Dicke model of 50 qubits with a direct dipole coupling

N = 50 qubits with Pauli matrices X, Y, Z couple to an untruncated mode through q = a + a† and y = ΣXᵢ/√N. In units of a's quantum,
H = a†a + 0.5ΣZᵢ + 0.2qy + 0.25y².
Enclose the ground energy E over all spin sectors, and ⟨q²⟩.

Bounds and percentage ranges are rounded outwards (lower ends down, upper ends up). Gaps and percentage errors come from the printed numbers.

With |A|² = A†A, a†a = |a − a†|²/4 + q²/4 − 1/2, so the commuting coordinates x = (q, y) have the potential xᵀKx/4, with K = [1, 0.4; 0.4, 1]. The qubits' splitting is Δ = 1. If their total spin were an oscillator (Holstein–Primakoff), the squared frequencies would be the eigenvalues of diag(1, 1)(K + diag(0, 1)), so z² − 3z + 1.84 = 0 and z ≈ 0.860, 2.14. The unrounded roots estimate E as (Σ√z − 2)/2 − 25 ≈ −24.804913. A product state with ⟨X⟩ = 0, and each mode in its best Gaussian state, gives E ≤ −24.750000. Ritz's method on 3321 permutation-symmetric states about it gives E ≤ −24.804558, a gain of C ≈ 0.0546.

From below, subtract |A|²/4 for one operator A on each mode and each qubit, as if the ground state were a Gaussian in x.
For a: A = (a − a†) + 0.985q + 0.168y. Its commutator leaves (0.985 − 1)/2 = −0.0075.
For a qubit: A = −icY + 0.993(X − y/√50) + (0.168q + 1.399y)/√50. Its own X has the weight 0.993 + (1.399 − 0.993)/50 = 1.00112, so c = 1/1.00112 ≈ 0.99888125 makes the commutator supply 0.5Z. In the sum over the group, Σ(X − y/√N)² = N − y² and its cross terms cancel, so the group costs 50(c² + 0.993²)/4 ≤ 24.79766.
Let W's rows be the linear forms in x that end each A. What is left of K is
K + diag(0, 0.993²) − WᵀW = [0.001551, −0.000512; −0.000512, 0.000624].
That is positive semidefinite, with the nonzero pivots 0.0016, 4.5e-4, so E ≥ −0.0075 − 24.79766 = −24.80516.

With more digits, and with parts of W left out:
restriction | lower bound | gap/C | time
no x in the mode's A (adiabatic) | −25.293 | 8.9 | 10 ms
W diagonal | −24.976 | 3.1 | 9 ms
no q in the qubits' A | −24.822 | 0.32 | 9 ms
no y in the mode's A | −24.8131 | 0.16 | 9 ms
no restriction | −24.804603 | 8.2e-4 | 7 ms
The oscillator estimate is too low by 0.56% to 0.66% of C.

Re-optimized squares give H + 0.01q² ≥ −24.794357 and H − 0.01q² ≥ −24.815072. Subtracting E ≤ −24.804558 and dividing shows 1.0201 ≤ ⟨q²⟩ ≤ 1.0514 in the ground state, where a's vacuum has 1.

With one thing changed, and C taken afresh in each row:
change | product state's energy (⟨X⟩ = 0) | oscillator estimate | E | gap/C
mode–qubit couplings × 0.25 | −24.750000 | −24.793627 | [−24.793255, −24.793216] | 9.0e-4
× 0.5 | −24.750000 | −24.795841 | [−24.795481, −24.795441] | 8.8e-4
× 0.75 | −24.750000 | −24.799578 | [−24.799238, −24.799197] | 8.3e-4
× 1.5 | −24.750000 | −24.820885 | [−24.820664, −24.820610] | 7.6e-4
× 2 | −24.750000 | −24.845403 | [−24.845327, −24.845248] | 8.3e-4
each N × 4 | −99.750000 | −99.804913 | [−99.804838, −99.804824] | 2.6e-4
each N × 20 | −499.7500000 | −499.8049130 | [−499.8049041, −499.8048953] | 1.6e-4